Klein–Gordon levels of a spinless particle in the Gaussian well, from both sides

In the continuum in three dimensions (ħ = c = 1, unit mass), (E − V)²ψ = (1 − ∇²)ψ with V = −1.4e^(−0.1r²). Bound the lowest positive E for ℓ = 0, ℓ = 1 and ℓ = 2. Errors are relative to the binding energy 1 − E.

Bounds are rounded outwards (lower ones down, upper ones up). Errors come from the printed numbers.

In each sector, and for any φ(r), completing a square gives 1 − ∇² ≥ M = 1 + φ′ + (2ℓ + 2)φ/r − φ². A solution needs (E − V)² ≥ M somewhere, and V ≤ 0, so E ≥ inf L with L = V + √M. From above, a trial energy E < 1 is at or above the level once ⟨(E − V)²⟩ ≥ 1 + ⟨p²⟩ in some state, so any reduced radial function u gives E ≤ ⟨V⟩ + √(1 + ⟨p²⟩ − ⟨V²⟩ + ⟨V⟩²). From a simple start, and with coefficients from convex optimization, each step adds the term that does best and can be rounded and proved in interval arithmetic, with near ties going to the shorter formula. A few of the others, picked by rank, are compared with it, using unrounded and uncertified optima. The tables give L at a few radii, the lower bound's error, and the time to round and prove it. Errors are measured from the middle of a validated node count's interval.

Take ℓ = 0.
1. With φ = 0.7, M = 1.4/r + 0.51 and L ≥ 0.077, tightest at r ≈ 1.3.
2. Adding r e^(−0.2r) removes 83% of the error. That gain would be 92% as large with r/(25 + r²) and 22% with r/√(25 + r²). The constant drops out. With φ = 0.626r e^(−0.2r), M = 1 + 1.878e^(−0.2r) − 0.1252r e^(−0.2r) − 0.391876r²e^(−0.4r) and L ≥ 0.205, tightest at r ≈ 1.2 and 6.0.
3. Adding r/(5 + r) removes 38% of the error. That gain would be 74% as large with r/√(25 + r²) and under 1% with e^(−2r). With φ = 0.8r e^(−0.2r) − 0.65r/(5 + r), M = 1 + 2.4e^(−0.2r) − 0.16r e^(−0.2r) − 1.95/(5 + r) − 0.64r²e^(−0.4r) + 1.04r²e^(−0.2r)/(5 + r) + 0.65r/(5 + r)² − 0.4225r²/(5 + r)² and L ≥ 0.215, tightest at r ≈ 1.5.
4. Adding r/√(0.25 + r²) removes 45% of the error. That gain would be 97% as large with r/(1 + r²) and 2.3% with r e^(−5r). With φ = 0.906r e^(−0.2r) − 0.89r/(5 + r) − 0.0835r/√(0.25 + r²), φ′ + 2φ/r = 0.1812(15 − r)e^(−0.2r) − 0.89(15 + 2r)/(5 + r)² − 0.167(3 + 8r²)/(1 + 4r²)^(3/2) and L ≥ 0.2223, tightest at r ≈ 0.20, 1.3 and 4.8.
A node count gives 0.2313555 < E < 0.2313556.
step | L(0.3) | L(0.84) | L(1.5) | L(2.3) | L(4) | error | time
1 | 0.888 | 0.171 | 0.083 | 0.233 | 0.645 | 20% | 10 ms
2 | 0.256 | 0.212 | 0.212 | 0.260 | 0.311 | 3.4% | 40 ms
3 | 0.291 | 0.236 | 0.215 | 0.237 | 0.252 | 2.1% | 90 ms
4 | 0.2238 | 0.2263 | 0.2239 | 0.2446 | 0.2453 | 1.2% | 0.2 s
u = r e^(−0.79r) has ⟨p²⟩ = 0.6241, ⟨V⟩ ≈ −0.9665 and ⟨V²⟩ ≈ 1.0470, so the root is about 1.2293 and E ≤ 0.263 (4.1%). u = r e^(−1.43√(r² + 6.25)) has ⟨p²⟩ ≈ 0.6376029, ⟨V⟩ ≈ −1.0209101 and ⟨V²⟩ ≈ 1.1115006, so the root is about 1.2523417 and E ≤ 0.231432 (0.0099%). The Schrödinger level, near 0.2957 with its rest mass, is too high by about 8.4%.

Take ℓ = 1.
1. With φ = 0.88, M = 3.52/r + 0.2256 and L ≥ 0.464, tightest at r ≈ 1.8 and ∞.
2. Adding r e^(−0.2r) removes 69% of the error. That gain would be 95% as large with r/(25 + r²). With φ = 0.1 + 0.597r e^(−0.2r), M = 0.4/r + 0.99 + 2.985e^(−0.2r) − 0.2388r e^(−0.2r) − 0.356409r²e^(−0.4r) and L ≥ 0.543, tightest at r ≈ 1.6 and 6.9.
3. Adding e^(−0.2r) removes 65% of the error. That gain would be 99.5% as large with r/√(100 + r²). With φ = −0.7 + 0.894r e^(−0.2r) + 0.7e^(−0.2r), M = −2.8/r + 0.51 + 2.8e^(−0.2r)/r + 5.31e^(−0.2r) + 1.0728r e^(−0.2r) − 0.49e^(−0.4r) − 1.2516r e^(−0.4r) − 0.799236r²e^(−0.4r) and L ≥ 0.566, tightest at r ≈ 2.0 and 5.2.
A node count gives 0.578330 < E < 0.578331.
step | L(0.7) | L(1.4) | L(2.1) | L(3) | L(5) | error | time
1 | 0.959 | 0.504 | 0.478 | 0.614 | 0.849 | 27% | 20 ms
2 | 0.637 | 0.546 | 0.560 | 0.615 | 0.608 | 8.4% | 50 ms
3 | 0.649 | 0.580 | 0.567 | 0.582 | 0.567 | 2.9% | 0.1 s
u = r² e^(−0.98r) has ⟨p²⟩ = 0.9604, ⟨V⟩ ≈ −0.7619 and ⟨V²⟩ ≈ 0.6975, so the root is about 1.3577 and E ≤ 0.596 (4.2%). u = r² e^(−1.36√(r² + 4)) has ⟨p²⟩ ≈ 1.009052, ⟨V⟩ ≈ −0.807521 and ⟨V²⟩ ≈ 0.739688, so the root is about 1.386165 and E ≤ 0.57865 (0.076%).

Take ℓ = 2.
1. With φ = 0.72, M = 4.32/r + 0.4816 and L ≥ 0.683, tightest at r ≈ 1.9 and ∞.
2. Adding r e^(−0.2r) removes 66% of the error. That gain would be 89% as large with r/(4 + r²). With φ = 0.3 + 0.44r e^(−0.2r), M = 1.8/r + 0.91 + 3.08e^(−0.2r) − 0.352r e^(−0.2r) − 0.1936r²e^(−0.4r) and L ≥ 0.807, tightest at r ≈ 1.8.
3. Adding r e^(−0.1r) removes 86% of the error. That gain would be 98% as large with r/(100 + r²). The constant drops out. With φ = 1.08r e^(−0.2r) − 0.272r e^(−0.1r), M = 1 − 1.904e^(−0.1r) + 0.0272r e^(−0.1r) + 7.56e^(−0.2r) − 0.216r e^(−0.2r) − 0.073984r²e^(−0.2r) + 0.58752r²e^(−0.3r) − 1.1664r²e^(−0.4r) and L ≥ 0.8628, tightest at r ≈ 2.4 and 5.6.
A node count gives 0.871600 < E < 0.871601.
step | L(1) | L(1.9) | L(2.7) | L(3.9) | L(6) | error | time
1 | 0.924 | 0.684 | 0.767 | 0.955 | 1.058 | 147% | 10 ms
2 | 0.927 | 0.807 | 0.854 | 0.933 | 0.894 | 50% | 50 ms
3 | 0.9485 | 0.8695 | 0.8647 | 0.8738 | 0.8651 | 6.9% | 0.1 s
u = r³ e^(−1.1r) has ⟨p²⟩ = 1.21, ⟨V⟩ ≈ −0.57260 and ⟨V²⟩ ≈ 0.43216, so the root is about 1.45111 and E ≤ 0.8786 (5.5%). u = r^3.89 e^(−1.44r) has ⟨p²⟩ ≈ 1.24930819, ⟨V⟩ ≈ −0.59779985 and ⟨V²⟩ ≈ 0.44521462, so the root is about 1.47018986 and E ≤ 0.87240 (0.62%).

Without the node counts, the best bounds above put the steps from one of these levels to the next between 0.334 and 0.357, and between 0.284 and 0.307.